Building the Kantorovich potential of four electrons on 7 sites of a simple cubic lattice

A finite lattice model has four electrons, at most one per site. The sites are A (2,2,0), B (2,0,1), C (0,1,1), D (1,1,1), E (2,1,1), F (3,1,1), G (2,2,1). The Coulomb pair energy 36/r is rounded to w = 36, 25, 21, 18, 16, 15, 12 at squared distances r² = 1, 2, 3, 4, 5, 6, 9. The mean occupations are ρ = A 0.3, B 0.95, C 0.55, D 0.6, E 0.65, F 0.65, G 0.3. A plan is a mixture of configurations (lists of occupied sites) with these means, and V is the least mean repulsion of any plan. No quantum state with these occupations has less.

The pair energies are
   B  C  D  E  F  G
A 16 15 21 25 21 36
B    16 25 36 25 18
C       36 18 12 16
D          36 18 25
E             36 36
F                25

Given any potential u on the sites, call a configuration's repulsion minus its sum of u its net energy. If c is the lowest of the 35 net energies, averaging gives V ≥ c + Σ u_i ρ_i. Start from the Hartree potential Σ_{j≠i} w_ij ρ_j, rounded: u = A 77, B 74, C 66, D 92, E 107, F 78, G 91. The lowest is ACEF, with c = 127 − 77 − 66 − 107 − 78 = −201, so V ≥ −201 + 332.45 = 131.45.

If every lowest configuration has at most k electrons in a set S, but ρ(S) > k, raising u on S by δ gains δ(ρ(S) − k), until a fuller configuration ties. Each step scans many sets for an S with a large gain. It lists the configurations that are lowest, then one that ties with them soonest and its present net energy.
1. S = BCDEF has ρ = 3.4 but gets 3 from ACEF. CDEF has 4 there, at 156 − 66 − 92 − 107 − 78 = −187, so δ = 14. Now u = (77, 88, 80, 106, 121, 92, 91), c = −243, V ≥ 137.05.
2. S = BDE has ρ = 2.2 but gets at most 2 from ACEF, CDEF. ABDE has 3 there, at 159 − 77 − 88 − 106 − 121 = −233, so δ = 10. Now u = (77, 98, 80, 116, 131, 92, 91), c = −263, V ≥ 139.05.
3. S = BC has ρ = 1.5 but gets 1 from ABDE, CDEF. ABCE has 2 there, at 126 − 77 − 98 − 80 − 131 = −260, so δ = 3. Now u = (77, 101, 83, 116, 131, 92, 91), c = −266, V ≥ 140.55.
4. S = BF has ρ = 1.6 but gets 1 from ABCE, ABDE, BCEG, CDEF. BCEF has 2 there, at 143 − 101 − 83 − 131 − 92 = −264, so δ = 2. Now u = (77, 103, 83, 116, 131, 94, 91), c = −268, V ≥ 141.75.
5. S = BCD has ρ = 2.1 but gets 2 from ABCE, ABDE, BCEF, BCEG, BDEF, BDFG, CDEF. BCDE has 3 there, at 167 − 103 − 83 − 116 − 131 = −266, so δ = 2. Now u = (77, 105, 85, 118, 131, 94, 91), c = −272, V ≥ 141.95.
6. S = ABCDF has ρ = 3.05 but gets at most 3 from ABCE, ABDE, BCDE, BCEF, BCEG, BDEF, BDFG, CDEF. BCDF has 4 there, at 132 − 105 − 85 − 118 − 94 = −270, so δ = 2. Now u = (79, 107, 87, 120, 131, 96, 91), c = −278, V ≥ 142.05.

The lowest configurations can now be mixed into ρ, and such a plan attains the bound:
probability | configuration | repulsion | sum of u
0.3 | BDFG | 25 + 25 + 18 + 18 + 25 + 25 = 136 | 414
0.25 | BCEF | 16 + 36 + 25 + 18 + 12 + 36 = 143 | 421
0.15 | ABCE | 16 + 15 + 25 + 16 + 36 + 18 = 126 | 404
0.15 | ABDE | 16 + 21 + 25 + 25 + 36 + 36 = 159 | 437
0.05 | BCDE | 16 + 25 + 36 + 36 + 18 + 36 = 167 | 445
0.05 | BCDF | 16 + 25 + 25 + 36 + 12 + 18 = 132 | 410
0.05 | CDEF | 36 + 18 + 12 + 36 + 18 + 36 = 156 | 434
Hence V = 0.3·136 + 0.25·143 + 0.15·126 + 0.15·159 + 0.05·167 + 0.05·132 + 0.05·156 = 142.05, which is 24.29 below the mean field, Σ_{i<j} w_ij ρ_i ρ_j ≈ 166.34. Relative to that 24.29, the gap was 44% initially, 21% after step 1, 6.2% after step 3 and 0.41% after step 5.

Other starting points would have given:
trial potential | u, rounded | lowest | V ≥ | gap
zero | 0, 0, 0, 0, 0, 0, 0 | ABCF | 105 | 153%
the Fermi–Amaldi potential, 3/4 of Σ_{j≠i} w_ij ρ_j | 58, 55, 49, 69, 81, 59, 69 | ACEF, BCFG | 129.7 | 51%
the potential of ρ less the one unit of charge nearest the site (its own first) | 56, 72, 49, 78, 95, 66, 66 | ABCE, ABDF, BDFG | 137.4 | 19%